Magnetization steps of spins 3/2 on a 10-site fragment of the face-centred cubic lattice

All 10 sites have spin s = 3/2. H = Σ J Sᵢ·Sⱼ over 18 bonds:
J = 1 on 1–3, 2–6, 3–5, 3–7, 3–9, 4–5, 4–6, 4–7, 4–8, 4–10, 5–7, 5–9, 5–10, 6–8, 6–10, 7–9, 7–10, 8–10
Bound the lowest energy E(S) of each total spin. With M the total Sᶻ, which M are provably the ground state's in H − hM?

Bounds on E(S) are rounded outwards (lower ones down, upper ones up), and the largest ε is rounded up. Gaps, steps and percentages come from the printed numbers.

The polarized state has E(15) = 18×2.25 = 40.5. A magnon Σ uᵢS⁻ᵢ lowers this by ε if εuᵢ = Σⱼ J sⱼ(uᵢ − uⱼ). Here Σⱼ J sⱼ is 1.5 on {1,2}, 6 on {3,6}, 7.5 on {4,5,7,10} and 4.5 on {8,9}, which leads to ε(ε − 3/2)(ε − 6)(ε − 15/2)(ε − 9)²(ε⁴ − 21ε³ + (549/4)ε² − 297ε + 162) = 0. The largest ε is the top root of ε⁴ − 21ε³ + (549/4)ε² − 297ε + 162, just under 10.422. With each spin split into 2s spins 1/2, magnons are bosons whose hard cores and SᶻSᶻ repulsion (J > 0) only raise the energy, so E(15 − k) ≥ 40.5 − 10.422k, and ε is the saturation field.

For S = 13, split H − (88/9)M into solvable pieces, whose minima add up to a lower bound. S(A) sums the spins on the sites A, and a ⊗ b → c gives the sizes of two spins and of their sum. M′ is a piece's own M:
  S₁·S₃ − 3M′ is least at 3/2 ⊗ 3/2 → 2: −3/4 − 3×2 = −27/4; likewise S₂·S₆
  (1/27) S₄·S₈ − (1/9)M′ is least at 3/2 ⊗ 3/2 → 2: (1/27)×(−3/4) − (1/9)×2 = −1/4; likewise S₅·S₉, S₇·S₉ and S₈·S₁₀
  (1/6) S(3,5,9)² − (3/2)M′ is least at spin 7/2: (1/6)×(63/4) − (3/2)×(7/2) = −21/8; likewise S(3,7,9)², S(4,6,8)² and S(6,8,10)²
  (1/6) S(3,5,7,9)² − (5/3)M′ is least at spin 4: (1/6)×20 − (5/3)×4 = −10/3; likewise S(4,6,8,10)²
  (1/3) S(4,5,7,10)² − (10/3)M′ is least at spin 4: (1/3)×20 − (10/3)×4 = −20/3
  (1/54) S(3,4)·S(5,7) − (5/54)M′ is least at 3 ⊗ 3 → 4: (1/54)×(−2) − (5/54)×4 = −11/27; likewise S(3,10)·S(5,7), S(4,10)·S(5,6) and S(4,10)·S(6,7)
  (4/27) S(4,10)·S(5,6,8) − (26/27)M′ is least at 3 ⊗ 9/2 → 11/2: (4/27)×(−1/2) − (26/27)×(11/2) = −145/27; likewise S(4,10)·S(6,7,8), S(5,7)·S(3,4,9) and S(5,7)·S(3,9,10)
Bonds in several pieces get their full J: 2×1/3 + 2×4/27 + 2×1/54 = 1 on 3–5; 3×1/3 = 1 on 3–9; 2/3 + 2×4/27 + 2×1/54 = 1 on 4–5; 2×1/3 + 2×4/27 + 1/27 = 1 on 4–8; 2/3 + 1/3 = 1 on 4–10 (and bonds equivalent by symmetry). The pieces' fields total 3 on 1, 2; 3 + 5/3 + 2×3/2 + 2×26/27 + 2×5/54 = 88/9 on 3, 6; 10/3 + 5/3 + 3/2 + 3×26/27 + 1/9 + 3×5/54 = 88/9 on 4, 5, 7, 10; 5/3 + 2×3/2 + 2×26/27 + 2×1/9 = 184/27 on 8, 9. The field missing on single spins costs at most 2×(61/9)×(3/2) + 2×(80/27)×(3/2) = 263/9. Subtract the squares' s(s+1) terms, 35/2. The sum is −2×27/4 − 4×1/4 − 4×21/8 − 2×10/3 − 20/3 − 4×11/27 − 4×145/27 − 263/9 − 35/2 = −649/6, so at M = S, E(S) ≥ −649/6 + (88/9)S.

A moment bound minimizes ⟨H⟩ requiring only ⟨O†O⟩ ≥ 0 for spin polynomials O of a given degree (at degree 3, scalars and vectors on connected sites), and that S² acts as S(S+1) in the moments used. From degree 2 it also uses two facts about a sector's lowest state: ⟨[H, Sᵢ·Sⱼ×Sₖ]⟩ = 0, and ⟨[O, [H, O]]⟩ ≥ 0 for O = Σ c Sᵢ·Sⱼ. At S = 13 the sizes are 17 (<0.1 s), 290 (0.2 s) and 1058 (2 s) moments. Certified bounds on E(S), with the pieces retuned for each S:
S | multiplets | magnons ≥ | pieces ≥ | degree 1 ≥ | degree 2 ≥ | degree 3 ≥ | trial ≤
14 | 9 | 30.078 | 29.500 | 13.457 | 30.043 | 30.078 | 30.079
13 | 45 | 19.656 | 18.944 | 5.068 | 20.570 | 20.642 | 20.644
12 | 165 | 9.234 | 9.326 | −2.483 | 12.055 | 12.169 | 12.174
11 | 485 | −1.188 | 0.763 | −9.234 | 4.461 | 4.622 | 4.632
10 | 1197 | −11.610 | −6.500 | −15.214 | −2.260 | −2.053 | −2.034
9 | 2553 | −22.032 | −13.500 | −20.443 | −8.158 | −7.915 | −7.882
8 | 4785 | −32.454 | −18.500 | −24.933 | −13.276 | −13.010 | −12.960
7 | 7965 | −42.876 | −23.500 | −28.686 | −17.640 | −17.364 | −17.292
6 | 11,845 | −53.298 | −27.500 | −31.707 | −21.247 | −20.969 | −20.877
5 | 15,753 | −63.720 | −30.500 | −34.011 | −24.069 | −23.798 | −23.696
4 | 18,657 | −74.142 | −32.500 | −35.638 | −26.120 | −25.862 | −25.764
3 | 19,425 | −84.564 | −34.000 | −36.668 | −27.459 | −27.228 | −27.130
2 | 17,225 | −94.986 | −34.500 | −37.225 | −28.197 | −28.004 | −27.907
1 | 11,925 | −105.408 | −34.500 | −37.456 | −28.506 | −28.356 | −28.277
0 | 4269 | −115.830 | −34.500 | −37.501 | −28.580 | −28.462 | −28.442

Relative to the spectrum's width, about 40.5 + 28.442 = 68.942, the worst gaps to the trial energies are 127% for magnons (at S = 0), 10% for pieces (at S = 3), 24% for degree 1 (at S = 14), 0.54% for degree 2 (at S = 5) and 0.15% for degree 3 (at S = 5).

M = S is lowest wherever its trial energy − hS is below the lower bound − hS′ of every other spin S′. That proves these steps below saturation:
  M = 0 between h = 0 and −28.356 + 28.442 = 0.086
  M = 1 between h = −28.277 + 28.462 = 0.185 and −28.004 + 28.277 = 0.273
  M = 2 between h = −27.907 + 28.356 = 0.449 and −27.228 + 27.907 = 0.679
  M = 3 between h = −27.13 + 28.004 = 0.874 and −25.862 + 27.13 = 1.268
  M = 4 between h = −25.764 + 27.228 = 1.464 and −23.798 + 25.764 = 1.966
  M = 5 between h = −23.696 + 25.862 = 2.166 and −20.969 + 23.696 = 2.727
  M = 6 between h = −20.877 + 23.798 = 2.921 and −17.364 + 20.877 = 3.513
  M = 7 between h = −17.292 + 20.969 = 3.677 and −13.01 + 17.292 = 4.282
  M = 8 between h = −12.96 + 17.364 = 4.404 and −7.915 + 12.96 = 5.045
  M = 9 between h = −7.882 + 13.01 = 5.128 and −2.053 + 7.882 = 5.829
  M = 10 between h = −2.034 + 7.915 = 5.881 and 4.622 + 2.034 = 6.656
  M = 11 between h = 4.632 + 2.053 = 6.685 and 12.169 − 4.632 = 7.537
  M = 12 between h = 12.174 − 4.622 = 7.552 and 20.642 − 12.174 = 8.468
  M = 13 between h = 20.644 − 12.169 = 8.475 and 30.078 − 20.644 = 9.434
  M = 14 between h = 30.079 − 20.642 = 9.437 and 40.5 − 30.079 = 10.421
The widest of these, at 14/15 of the full M, spans 9.4% of the saturation field.